Free energy of a three-state model with exclusions on the square lattice

Each site of the infinite square lattice is in one of the states a, b, c. Nearest neighbours may not form the pairs bc or cc, in either order. The states have activities (1, 2, 2). Bound κ = lim Z^(1/N), where Z sums these weights on a rectangle of N sites with free boundaries. The free energy per site is −kT ln κ.

Bounds are rounded outwards (lower ones down, upper ones up). Gaps and percentages come from the printed numbers.

Let λₙ and μₙ be the growth factors of Z per row on an open strip and on a cylinder, with rows of n sites. Building Z column by column instead uses a matrix S that is symmetric, because the weights are mirror symmetric. Rayleigh's principle for S, with half of a strip as trial vector, gives κ^(n−m) ≥ λₙ/λₘ for odd m < n, and tr Sⁿ gives κⁿ ≤ μₙ for even n (Calkin–Wilf).

Each growth factor is the top eigenvalue of a transfer matrix T. Rows equivalent under spatial symmetry form one class. Entry (i, j) sums the weights of all rows of class j that can follow one of class i. Rows that are forbidden, or that nothing can follow, are left out.

Strip of 1, on a, b, c: T = [1 2 2; 1 2 0; 1 0 0] has the characteristic factor x² − 2x − 4, so λ₁ = 1 + √5 ≈ 3.2361.
Strip of 2, on aa, ab, ac, bb: T = [1 4 4 4; 1 4 2 4; 1 2 2 0; 1 4 0 4] has the characteristic factor x³ − 11x² + 10x + 36, so λ₂ ≈ 9.5601. Closing it changes nothing, so μ₂ = λ₂.
Strip of 3, on aaa, aab, aac, aba, abb, aca, bab, bac, bbb, cac: T = [1 4 4 2 8 2 4 8 8 4; 1 4 2 2 8 2 4 4 8 0; 1 2 2 2 4 2 0 0 0 0; 1 4 4 2 8 0 4 8 8 4; 1 4 2 2 8 0 4 4 8 0; 1 4 4 0 0 0 4 8 0 4; 1 4 0 2 8 2 4 0 8 0; 1 2 0 2 4 2 0 0 0 0; 1 4 0 2 8 0 4 0 8 0; 1 0 0 2 0 2 0 0 0 0] maps (53, 48, 18, 51, 47, 23, 45, 17, 43, 7) to (1529, 1397, 521, 1483, 1351, 661, 1293, 485, 1247, 201), so 485/17 ≤ λ₃ ≤ 1397/48. Numerically, λ₃ ≈ 28.886.
Cylinder of 3, on aaa, aab, aac, abb, bbb: T = [1 6 6 12 8; 1 6 4 12 8; 1 4 4 4 0; 1 6 2 12 8; 1 6 0 12 8] has the characteristic factor x³ − 31x² + 78x + 324, so μ₃ ≈ 27.771.
Strip of 4, on aaaa, aaab, aaac, aaba, aabb, aaca, abab, abac, abba, abbb, acab, acac, baab, baac, babb, bbac, bbbb, caac: T = [1 4 4 4 8 4 8 8 4 16 8 8 4 8 16 16 16 4; 1 4 2 4 8 4 8 4 4 16 8 4 4 4 16 8 16 0; 1 2 2 4 4 4 4 4 4 8 4 4 0 0 0 0 0 0; 1 4 4 4 8 2 8 8 4 16 4 4 4 8 16 16 16 4; 1 4 2 4 8 2 8 4 4 16 4 0 4 4 16 8 16 0; 1 4 4 2 4 2 4 4 0 0 4 4 4 8 8 8 0 4; 1 4 2 4 8 2 8 4 4 16 4 4 4 4 16 8 16 0; 1 2 2 4 4 2 4 4 4 8 4 4 0 0 0 0 0 0; 1 4 4 4 8 0 8 8 4 16 0 0 4 8 16 16 16 4; 1 4 2 4 8 0 8 4 4 16 0 0 4 4 16 8 16 0; 1 4 2 2 4 2 4 4 0 0 4 4 4 4 8 8 0 0; 1 2 2 2 0 2 4 4 0 0 4 4 0 0 0 0 0 0; 1 4 0 4 8 4 8 0 4 16 8 0 4 0 16 0 16 0; 1 2 0 4 4 4 4 0 4 8 4 0 0 0 0 0 0 0; 1 4 0 4 8 2 8 0 4 16 4 0 4 0 16 0 16 0; 1 2 0 4 4 2 4 0 4 8 4 0 0 0 0 0 0 0; 1 4 0 4 8 0 8 0 4 16 0 0 4 0 16 0 16 0; 1 0 0 4 0 4 0 0 4 0 0 0 0 0 0 0 0 0] maps (26, 24, 9, 25, 23, 10, 23, 9, 24, 22, 10, 4, 22, 8, 21, 8, 21, 3) to (2262, 2084, 780, 2186, 2008, 900, 2024, 760, 2110, 1948, 838, 346, 1918, 710, 1858, 690, 1798, 262), so 838/10 ≤ λ₄ ≤ 900/10. Numerically, λ₄ ≈ 87.433.
Cylinder of 4, on aaaa, aaab, aaac, aabb, abab, abac, abbb, acac, bbbb: T = [1 8 8 16 8 16 32 8 16; 1 8 6 16 8 12 32 4 16; 1 6 6 8 4 8 8 4 0; 1 8 4 16 8 8 32 0 16; 1 8 4 16 8 8 32 4 16; 1 6 4 8 4 8 8 4 0; 1 8 2 16 8 4 32 0 16; 1 4 4 0 4 8 0 4 0; 1 8 0 16 8 0 32 0 16] maps (25, 24, 9, 23, 24, 9, 23, 4, 22) to (2113, 2043, 775, 1973, 1989, 757, 1919, 341, 1865), so 1989/24 ≤ μ₄ ≤ 775/9. Numerically, μ₄ ≈ 84.312.

Each eigenvalue lies between a Rayleigh quotient and the largest ratio (Tv)ᵢ/vᵢ of a positive vector (Collatz–Wielandt), and what follows uses those enclosures unrounded, or the exact values. The table takes the best m, and gives the least gap so far in ln κ over the estimated entropy, Δ ≈ 0.663 per site.
n | m | κ ≥ | κ ≤ | gap/Δ | time
2 | 1 | 2.9542 | 3.0920 | 6.9% | <0.01 s
3 | 1 | 2.9876 | – | 5.2% | <0.01 s
4 | 3 | 3.0268 | 3.0303 | 0.17% | <0.01 s
5 | 3 | 3.0278 | – | 0.12% | <0.01 s
6 | 5 | 3.02907 | 3.02921 | 0.0070% | <0.01 s
7 | 5 | 3.029114 | – | 0.0048% | <0.01 s
8 | 7 | 3.0291685 | 3.0291738 | 0.00026% | 0.05 s
9 | 7 | 3.0291702 | – | 0.00018% | 0.05 s
10 | 9 | 3.02917267 | 3.02917290 | 1.1×10⁻⁵% | 0.8 s
11 | 9 | 3.02917274 | – | 8.0×10⁻⁶% | 0.8 s
12 | 11 | 3.0291728549 | 3.0291728649 | 5.0×10⁻⁷% | 10 s

Parity matters here: μ₃^(1/3) = 3.02830 is below κ. In ln κ, the row n = 4 lies 0.12% of Δ below the best lower bound and 0.056% above the best upper one, whereas the naive λ₄^(1/4) = 3.058 lies 1.4% above the upper.

Altogether 1.1082895970 ≤ ln κ ≤ 1.1082896004. Averaging each interaction independently, like Pauling, gives κ ≈ 5 × (13/25)² = 1.3520, whose logarithm lies 122% of Δ below the lower bound.